Effective mass along ∇x from the ground state's density, in a tetragonal lattice with space group P4₂2₁2

In the infinite continuum, H = −∇² + (∇²√ρ)/√ρ has ground state √ρ, where

ρ = 1 − 0.3 C₁ − 0.6 C₂ − 0.4 C₃
C₁ = cos x cos z + cos y cos z
C₂ = sin x sin y cos z
C₃ = cos 2x sin z − cos 2y sin z

The coordinates are the phases of the reciprocal basis vectors, in which ∇² = ∂x² + ∂y² + 1.5∂z². For small k along ∇x the lowest band is φ|k|². Bound φ = m/m*, which is also a mean-field condensate's superfluid fraction at this density.

Bounds and percentage ranges are rounded outwards (lower limits down, upper ones up). Percentages come from the printed numbers.

For periodic u, the state √ρ exp(iκ(x + u)) has energy κ²J, where J = ⟨ρ|∇(x + u)|²⟩ is a mean over the cell. The best u is exact to order κ², so φ = min J. Subdividing the cell proves 0.12 ≤ ρ ≤ 1.88, so φ ≥ 0.12. By Cauchy–Schwarz, any conserved current also gives a lower bound. A uniform one gives φ ≥ 1/⟨1/ρ⟩ ≥ 0.77, and straight streamlines (Leggett) the mean of each line's harmonic mean, φ ≥ 0.86. At fixed x, ρ averages to 1, so no u(x) improves on φ ≤ 1.

Any u has a residual r = ∇·ρ∇(x + u), and correcting it would lower J by exactly ⟨r (−∇·ρ∇)⁻¹ r⟩. Replacing ρ there by its extremes puts the minimum between J − R/0.12 and J − R/1.88, where R = ⟨r (−∇²)⁻¹ r⟩. These 24 waves are needed, with −∇²f = tf:

wave | t | mean square
f₁ = sin x cos z | 2.5 | 1/4
f₂ = cos x sin y cos z | 3.5 | 1/8
f₃ = sin 2x sin z | 5.5 | 1/4
f₄ = sin y | 1 | 1/2
f₅ = sin x cos y | 2 | 1/4
f₆ = sin 2x | 4 | 1/2
f₇ = cos 2x sin y | 5 | 1/4
f₈ = cos x sin 2y | 5 | 1/4
f₉ = sin x sin 2z | 7 | 1/4
f₁₀ = sin y cos 2z | 7 | 1/4
f₁₁ = sin 2x cos 2y | 8 | 1/4
f₁₂ = cos x sin y sin 2z | 8 | 1/8
f₁₃ = sin x cos y cos 2z | 8 | 1/8
f₁₄ = sin 2x cos 2z | 10 | 1/4
f₁₅ = sin 2x cos y sin 2z | 11 | 1/8
f₁₆ = cos 2x sin y cos 2z | 11 | 1/8
f₁₇ = sin x cos 2y sin 2z | 11 | 1/8
f₁₈ = cos x sin 2y cos 2z | 11 | 1/8
f₁₉ = sin 2x cos 2y cos 2z | 14 | 1/8
f₂₀ = sin 3x sin 2z | 15 | 1/4
f₂₁ = sin 4x | 16 | 1/2
f₂₂ = cos 3x sin y sin 2z | 16 | 1/8
f₂₃ = cos x sin 3y sin 2z | 16 | 1/8
f₂₄ = sin 4x cos 2z | 22 | 1/4

∇x·∇C₁ = −f₁, ∇x·∇C₂ = f₂ and ∇x·∇C₃ = −2 f₃. So u = 0 has r = 0.3 f₁ − 0.6 f₂ + 0.8 f₃ and R = 0.3²×(1/4)/2.5 + 0.6²×(1/8)/3.5 + 0.8²×(1/4)/5.5 ≈ 0.05095, giving 0.575 ≤ φ ≤ 0.973, which gains nothing from below. Next vary u in f₁, f₂ and f₃.

−∇·(C₁∇f₁) = (1/2) f₅ + (1/2) f₆ + 2 f₁₃ + (5/4) f₁₄
−∇·(C₂∇f₁) = −(1/2) f₇ + (3/4) f₁₀ − (5/4) f₁₆
−∇·(C₃∇f₁) = −(1/2) f₉ − 2 f₁₇ + (3/2) f₂₀
−∇·(C₁∇f₂) = (1/4) f₄ + (3/4) f₇ + (3/4) f₈ + f₁₀ + (3/2) f₁₆ + (3/2) f₁₈
−∇·(C₂∇f₂) = (1/4) f₆ − (1/2) f₁₁ + (5/8) f₁₄ − (7/8) f₁₉
−∇·(C₃∇f₂) = (3/2) f₁₂ + (7/4) f₂₂ − (7/4) f₂₃
−∇·(C₁∇f₃) = (5/4) f₉ + (7/2) f₁₅ + (9/4) f₂₀
−∇·(C₂∇f₃) = (5/4) f₁₂ − (9/4) f₂₂
−∇·(C₃∇f₃) = −2 f₁₁ + (7/2) f₁₉ + 2 f₂₁ − (11/4) f₂₄

With coefficients c₁, c₂ and c₃, J = 1 − 0.15 c₁ + 0.15 c₂ − 0.4 c₃ + 0.625 c₁² + 0.4375 c₂² + 1.375 c₃². Near its minimum, u = 0.12 f₁ − 0.17 f₂ + 0.15 f₃ has J ≈ 0.9491 and
r = −0.005 f₂ − 0.025 f₃ − 0.01275 f₄ + 0.018 f₅ − 0.0075 f₆ − 0.07425 f₇ − 0.03825 f₈ + 0.03225 f₉ + 0.003 f₁₀ − 0.069 f₁₁ + 0.0105 f₁₂ + 0.072 f₁₃ − 0.01875 f₁₄ + 0.1575 f₁₅ − 0.1665 f₁₆ − 0.096 f₁₇ − 0.0765 f₁₈ + 0.29925 f₁₉ + 0.17325 f₂₀ + 0.12 f₂₁ − 0.3215 f₂₂ + 0.119 f₂₃ − 0.165 f₂₄.
Then R ≈ 0.00453 (its largest parts being 18% from f₂₂, 18% from f₁₉ and 11% from f₂₀), so 0.911 ≤ φ ≤ 0.947. The best u has the symmetry of ∇x·∇ρ, and all such waves up to a cutoff give:

symmetrized waves in u | J ≤ | φ ≥ | φ ≤ | width/(1 − φ) | time
11 with t ≤ 5.5 | 0.949 | 0.915 | 0.947 | 56% | 1 ms
27 with t ≤ 10 | 0.949 | 0.916 | 0.947 | 55% | 0.9 ms
62 with t ≤ 17.5 | 0.9446 | 0.9371 | 0.9441 | 12% | 2 ms
144 with t ≤ 30.5 | 0.9437 | 0.9412 | 0.9435 | 4.1% | 3 ms
318 with t ≤ 51.5 | 0.94330 | 0.94282 | 0.94327 | 0.79% | 9 ms

So 1.06014 ≤ m*/m ≤ 1.06065. The table's percentages take 1 − φ as 0.05673. Second order in ρ − 1 gives 1 − 0.05095, which is provably too high, by 10% to 11% of 1 − φ. Along ∇z, φ lies in [0.9221, 0.9223], so that direction is heavier.

Changing the modulation gives:

ρ | second order | certified φ
1 − 0.15 C₁ − 0.3 C₂ − 0.2 C₃ | 0.9873 | [0.9869, 0.9870]
1 − 0.6 C₂ − 0.4 C₃ | 0.9581 | [0.9546, 0.9548]
1 − 0.3 C₁ − 0.4 C₃ | 0.9619 | [0.9584, 0.9586]
1 − 0.3 C₁ − 0.6 C₂ | 0.9781 | [0.9768, 0.9769]